The order of the low levels of LiHeH⁴⁺ (isosceles triangle with apex angle 90°, R = 0.8 bohr)

Two electrons move in the continuum around fixed nuclei: Li and H are each a distance R from He, at an angle of 90°, where R = 0.8. In atomic units Ĥ = h₁ + h₂ + 1/r₁₂, with h = −∇²/2 − 3/r_Li − 2/r_He − 1/r_H. Energies omit the nuclear repulsion, 2/0.8 + 6/0.8 + 3/1.1314 ≈ 12.652. The point group is Cs, with Li at (0.42, 0, 0), He at (−0.34, −0.25, 0) and H at (−0.59, 0.51, 0). Levels are numbered 1¹A′, 2¹A′, … in each sector. How much of their order can be proved?

Bounds are rounded outwards (lower ones down, upper ones up). Gaps come from the printed numbers.

The states of h below −0.85 are counted by the eigenvalues above 1 of its Birman–Schwinger kernel. Expanding that in 1950 Sturmians, with a bound on the rest, shows that eigenvalue number 31 is at most 0.951, so there are only 30: 20×a′ + 10×a″. Gaussian orbitals |i⟩ approximate those, and 6×a′ + 3×a″ more allow for correlation. Bounds on their residuals prove h ≥ Σ eᵢ|i⟩⟨i| − 0.85(1 − P), where P projects on all 39. These are the main ones used below, with their radius about the centre of charge, their mean inverse distance from each kind of centre (which shows where they sit) and their e:

orbital | √⟨r²⟩ | ⟨1/r_Li⟩ | ⟨1/r_He⟩ | ⟨1/r_H⟩ | e
1a′ | 0.613 | 2.73 | 1.69 | 1.04 | −8.229
2a′ | 0.858 | 1.67 | 1.93 | 1.26 | −5.187
3a′ | 1.12 | 1.02 | 1.15 | 1.29 | −3.828
1a″ | 1.19 | 1.04 | 1.00 | 0.84 | −3.492
4a′ | 1.6 | 0.91 | 0.79 | 0.63 | −2.917
5a′ | 1.9 | 0.77 | 0.76 | 0.80 | −2.218

Without repulsion a configuration has its bare energy, the sum of its e. A state with an electron outside P is only known to lie above −8.229 − 0.85 = −9.079, a ceiling on every bound from these orbitals. Bazley's projection restores part of the repulsion: by Cauchy–Schwarz, 1/r₁₂ is at least the operator that is (Q r₁₂ Q)⁻¹ on a set Q of configurations and 0 elsewhere, so that replacement lowers every level. Here Q holds all 1521 products, and the true Ĥ in the same space gives upper bounds (28 s). Each gap is relative to the level's distance below the one-electron ion at −8.225.

level | leading configuration (uncertified) | its bare energy | lower | upper | gap
1¹A′ | (1a′)² 97% | −8.229 − 8.229 = −16.458 | −14.881 | −14.768 | 1.7%
1³A′ | 1a′ 2a′ 99% | −8.229 − 5.187 = −13.416 | −12.444 | −12.418 | 0.62%
2¹A′ | 1a′ 2a′ 95% | −8.229 − 5.187 = −13.416 | −11.987 | −11.859 | 3.5%
2³A′ | 1a′ 3a′ 98% | −8.229 − 3.828 = −12.057 | −11.186 | −11.166 | 0.68%
3¹A′ | 1a′ 3a′ 96% | −8.229 − 3.828 = −12.057 | −11.040 | −10.987 | 1.9%
1³A″ | 1a′ 1a″ 98% | −8.229 − 3.492 = −11.721 | −10.865 | −10.846 | 0.72%
1¹A″ | 1a′ 1a″ 95% | −8.229 − 3.492 = −11.721 | −10.742 | −10.697 | 1.8%
3³A′ | 1a′ 4a′ 97% | −8.229 − 2.917 = −11.146 | −10.458 | −10.443 | 0.68%
4¹A′ | 1a′ 4a′ 94% | −8.229 − 2.917 = −11.146 | −10.372 | −10.329 | 2.0%
4³A′ | 1a′ 5a′ 85% | −8.229 − 2.218 = −10.447 | −9.866 | −9.842 | 1.5%
5¹A′ | 1a′ 5a′ 86% | −8.229 − 2.218 = −10.447 | −9.817 | −9.764 | 3.4%

The same calculation puts every other level at −9.728 or above, so exactly 6·1 + 5·3 = 21 states lie lower, counting each level's spin and spatial degeneracy. The proved order is 1¹A′ < 1³A′ < 2¹A′ < 2³A′ < 3¹A′ < 1³A″ < 1¹A″ < 3³A′ < 4¹A′ < 4³A′ < 5¹A′.

Separate Temple–Lehmann bounds with correlated Gaussians narrow 1¹A′ to [−14.7764458, −14.7763941], 1³A′ to [−12.420330, −12.420041], 2¹A′ to [−11.8770, −11.8716], 3¹A′ to [−11.005, −10.993], 1³A″ to [−10.849311, −10.848626] and 4¹A′ to [−10.354, −10.336].

Where one configuration makes up at least half of both a triplet and a singlet of the same symmetry, the best of these enclosures test Hund's rule. The means are those of the pure configuration in each spin:

configuration | levels | ⟨r₁₂⟩ | ⟨1/r₁₂⟩ | singlet − triplet | lower level
1a′ 2a′ | 1³A′, 2¹A′ | 1.14, 0.841 | 1.01, 1.66 | [0.543041, 0.548730] | triplet
1a′ 3a′ | 2³A′, 3¹A′ | 1.27, 1.13 | 0.917, 1.15 | [0.161, 0.193] | triplet
1a′ 1a″ | 1³A″, 1¹A″ | 1.29, 1.16 | 0.908, 1.12 | [0.106626, 0.152311] | triplet
1a′ 4a′ | 3³A′, 4¹A′ | 1.60, 1.56 | 0.729, 0.885 | [0.089, 0.122] | triplet
1a′ 5a′ | 4³A′, 5¹A′ | 1.87, 1.86 | 0.651, 0.738 | [0.025, 0.102] | triplet